Blume–Emery–Griffiths model on the cation lattice of the Th₃P₄ structure type, with J₁, J₂, K₁ and D

The infinite cation lattice of the Th₃P₄ structure type has sites (1,0,−2), (−2,1,0), (2,3,0), (0,−2,1), (3,0,2), (0,2,3), repeated with periods (4,4,4), (4,−4,4) and (−4,4,4), with metric R² = x² + y² + z². Each site has a spin S = 0 or ±1, and H = Σ J SᵢSⱼ + Σ K Sᵢ²Sⱼ² + Σ D Sᵢ², counting each pair once, with couplings labelled by symmetry class.

class | R² | example | pairs per site
1 | 14 | (−2,1,0) to (0,−2,1) | 4
2 | 20 | (−2,1,0) to (2,3,0) | 2

Bound the ground-state energy per site, E₀, for (J₁, J₂, K₁, D) = (4, 3, −2, 4), (3, 2, 1, 3) and (−10, 7, 6, −5).

With spatial averages Q = ⟨S²⟩, C = ⟨SᵢSⱼ⟩ and X = ⟨Sᵢ²Sⱼ²⟩, the energy per site is E = 4J₁C₁ + 2J₂C₂ + 4K₁X₁ + DQ. An inequality that holds in every state of a small cluster can be averaged over all the cluster's symmetry images. That makes it a linear constraint on these moments in any configuration, periodic or not. Below, a, b, c, … are the values on a cluster's sites, in order, and brackets give the classes of their pairs. Each step adds a constraint that the last optimum violates, and minimizes E again. The steps were picked from a wider search, with the final certificate known.

For (4, 3, −2, 4), E = 4Q + 16C₁ + 6C₂ − 8X₁. Term by term, E ≥ −30 at the moments (Q, C₁, C₂, X₁) = (0, −1, −1, 1).
On the pair a (−2,1,0), b (0,−2,1) [in class 1], a² − a²b² ≥ 0 in all 3² states, so L₁ = Q − X₁ ≥ 0. It was −1 at the last optimum; now linear programming gives E ≥ −26 at (1, −1, −1, 1).
On the triangle a (1,0,−2), b (−2,1,0), c (2,3,0) [ab, ac in class 1; bc in 2], a² + b² + ab + ac + bc − a²b² ≥ 0 in all 3³ states, so L₂ = 2Q + 2C₁ + C₂ − X₁ ≥ 0. It was −2; now E ≥ −14 at (1, −1, 1, 1).
On (1,0,−2), (−2,1,0), (0,−2,1) [all pairs in class 1], 2a² + 2b² + 2c² + 3ab + 3ac + 3bc − a²b² − a²c² − b²c² ≥ 0 in all 3³ states, so L₃ = 2Q + 3C₁ − X₁ ≥ 0. It was −2; now E ≥ −34/3 at (1, −1/3, −1/3, 1).
The certificate is E + 34/3 = 6L₂ + (4/3)L₃ + (32/3)(1 − Q) + (2/3)(1 − X₁), in which no term is negative. From above, a search of periodic cells suggests S = −1 at (1,0,−10), (2,−5,−8), (6,1,−8), (0,−2,−7), (0,6,−7), (3,0,−6), (−3,4,−6), (−2,−1,−4), (2,5,−4), (−4,2,−3), (4,2,−3), (−1,−4,−2), (1,8,−2), (4,−2,−1), (2,3,0), (0,−2,1), (−5,0,2), (−3,4,2), (0,−6,3), (0,2,3), (6,−1,4), (2,5,4), (−1,−4,6), (1,0,6), (4,−2,7), (4,6,7), (2,−5,8), (−2,1,8), (0,6,9), (0,2,11); otherwise S = +1, with periods (8,8,0), (8,−8,0), (4,4,20) (60-site cell). Per cell SᵢSⱼ sums to −80 over 240 and −24 over 120 pairs, and the moments are (1, −1/3, −1/5, 1), so −34/3 ≤ E₀ ≤ −158/15. The gap, 6·(2/15) = 4/5, comes from L₂ = 2/15. The search did not close it.
Relative to the ordering energy (a uniformly random configuration’s energy minus this one’s), −8/9 + 158/15 = 434/45, the gap went 202%, 160%, 36%, 8.3%, and dropping one constraint widens it to 50% (L₂) or 36% (L₃). The simpler choice of S = −1 at (1,0,−2), (−1,4,−2), (4,6,−1), (6,1,0), (0,−2,1), (−5,0,2), (−3,4,2), (0,2,3), (2,−3,4), (2,5,4), (4,2,5); otherwise S = +1, with periods (8,8,0), (8,0,8), (0,8,8) (24-site cell) has moments (1, −1/3, −1/6, 1), so the certificate's nonzero term is L₂ = 1/6, and it lies 6·(1/6) = 1 above the lower bound.

For (3, 2, 1, 3), E = 3Q + 12C₁ + 4C₂ + 4X₁. With L₁ to L₃, E ≥ −23/3 at (1, −2/3, −2/3, 0).
On the sites of L₁, ab + a²b² ≥ 0 in all 3² states, so L₄ = C₁ + X₁ ≥ 0. It was −2/3; now E ≥ −11/3 at (1, −1/3, −1, 1/3).
On the sites of L₂, b² + c² + ab + ac + 2bc ≥ 0 in all 3³ states, so L₅ = Q + C₁ + C₂ ≥ 0. It was −1/3; now E ≥ −3 at (1, −1/2, −1/2, 1/2).
On the sites of L₁, −a² − b² + a²b² ≥ −1 in all 3² states, so L₆ = 1 − 2Q + X₁ ≥ 0. It was −1/2; now E ≥ −2 at (2/3, −1/3, −1/3, 1/3).
On the tetrahedron a (1,0,−2), b (−1,4,−2), c (−2,1,0), d (2,3,0), add these lines, whose means follow the arrows:
  a² + b² + c² + d² → 4Q
  2(ac + ad + bc + bd) → 8C₁
  2(ab + cd) → 4C₂
Over 3⁴ states the least sum is 0, so L₇ = Q + 2C₁ + C₂ ≥ 0. It was −1/3; now E ≥ −2/3 at (2/3, −1/3, 0, 1/3).
On a (1,0,−2), b (−1,4,−2), c (4,−2,−1), d (−2,1,0), e (2,3,0), f (0,−2,1), g (3,0,2), k (0,2,3), l (−2,−1,4), add:
  4(a² + d² + f²) + b² + c² + e² + g² + k² + l² → 18Q
  8(ad + af + df) + 6(ae + dk + fg) + 4(ac + bd + be + cg + fl + kl) + 2(eg + ek + gk) → 72C₁
  6(ag + de + fk) + 4(ab + cf + dl) → 30C₂
  3(a²e² + d²k² + f²g²) + e²g² + e²k² + g²k² → 12X₁
  ak + dg + ef − (bk + ce + gl) → 0, in a further class 3, with R² = 30
Over 3⁹ states the least sum is −6, so L₈ = 1 + 3Q + 12C₁ + 5C₂ + 2X₁ ≥ 0. It was −1/3; now E ≥ −1/2 at (1/2, −1/4, 0, 1/4).
The certificate is E + 1/2 = 3L₄ + (3/2)L₇ + (1/2)L₈. Take S = −1 at (6,1,0), (2,3,0), (0,−2,1), (−5,0,2), (−3,4,2), (4,2,5); S = +1 at (4,2,−3), (2,−5,0), (−2,1,0), (0,6,1), (3,0,2), (5,4,2); otherwise S = 0, with periods (8,8,0), (8,0,8), (0,8,8) (24-site cell). Per cell SᵢSⱼ sums to −24 over 96 and 0 over 48 pairs, which matches the optimum, so E₀ = −1/2.
Relative to the ordering energy, 34/9 + 1/2 = 77/18, the gap went 168%, 74%, 58%, 35%, 3.9%, 0, and dropping one constraint reopens it to 19% (L₄), 3.9% (L₇) or 3.9% (L₈). For general couplings the multipliers are J₁ − J₂ − K₁ on L₃, 5K₁ + D − J₁ − J₂ on L₄, (4J₂ + 10K₁ + 5D − 10J₁)/2 on L₇ and (2J₁ − 2K₁ − D)/2 on L₈. Varying J₂ alone, the proof holds for 5/4 ≤ J₂ ≤ 2.

For (−10, 7, 6, −5), E = −5Q − 40C₁ + 14C₂ + 24X₁. With L₁ to L₈, E ≥ −113/2 at (1/2, 1, −1, 0).
On the sites of L₁, −ab + a²b² ≥ 0 in all 3² states, so L₉ = −C₁ + X₁ ≥ 0. It was −1; now E ≥ −35 at (1, 1, −1, 1).
On the sites of L₂, the integer N = 2a−b−c has ⟨N⟩ = 0 and ⟨N²⟩ = 6Q − 8C₁ + 2C₂, so N(N−1) ≥ 0 gives L₁₀ = 3Q − 4C₁ + C₂ ≥ 0. It was −2; now E ≥ −155/8 at (5/8, 1/4, −7/8, 1/4).
On (−2,1,0), (2,3,0) [in class 2], a² + b² + 2ab ≥ 0 in all 3² states, so L₁₁ = Q + C₂ ≥ 0. It was −1/4; now E ≥ −18 at (2/3, 1/3, −2/3, 1/3).
On a (1,0,−2), b (−2,1,0), c (2,3,0), d (0,−2,1), e (3,0,2), f (0,2,3), add:
  −6(a² + b² + c² + d² + e² + f²) → −36Q
  −2(ab + ad + bd + ce + cf + ef) − 3(ac + bf + de) → −21C₁
  2(ae + bc + df) → 6C₂
  4(a²b² + a²d² + b²d² + c²e² + c²f² + e²f²) + 3(a²c² + b²f² + d²e²) → 33X₁
Over 3⁶ states the least sum is −18, so L₁₂ = 6 − 12Q − 7C₁ + 2C₂ + 11X₁ ≥ 0. It was −2; now E ≥ −180/13 at (12/13, 6/13, −12/13, 12/13).
On a (2,−3,−4), b (1,0,−2), c (4,−2,−1), d (2,−5,0), e (−2,1,0), f (6,1,0), g (2,3,0), k (0,−2,1), l (3,0,2), m (2,−3,4), add:
  −(ac + be + fl + km) − 3(bc + bg + bk + cd + cl + dk + gl + kl) → −28C₁
  4(bl + ck) + ad + dm + eg + fg → 12C₂
  a²b² + b²c² + b²g² + b²k² + c²d² + c²f² + c²l² + d²k² + e²k² + g²l² + k²l² + l²m² → 12X₁
  bd + cg + dl + gk − (ak + bf + cm + el) → 0, in class 3
Over 3¹⁰ states the least sum is −4, so L₁₃ = 1 − 7C₁ + 3C₂ + 3X₁ ≥ 0. It was −29/13; now E ≥ −7 at (1, 1, 1, 1).
The certificate is E + 7 = L₆ + (27/4)L₉ + (1/4)L₁₂ + (9/2)L₁₃. Take S = +1 everywhere. Per cell SᵢSⱼ sums to 24 over 24 and 12 over 12 pairs, which matches the optimum, so E₀ = −7.
Relative to the ordering energy, 22/3 + 7 = 43/3, the gap went 345%, 195%, 86%, 77%, 48%, 0, and dropping one constraint reopens it to 19% (L₉), 1.2% (L₁₂) or 48% (L₁₃). Dropping just L₆ costs nothing. As X₁ = 1 − 9L₆ − (7/2)L₉ + (3/2)L₁₂ − L₁₃, and X₁ ≤ 1 always, any configuration within ε of E₀ has 1 − 9ε ≤ X₁ ≤ 1.

The searches whose results were kept took 2 s.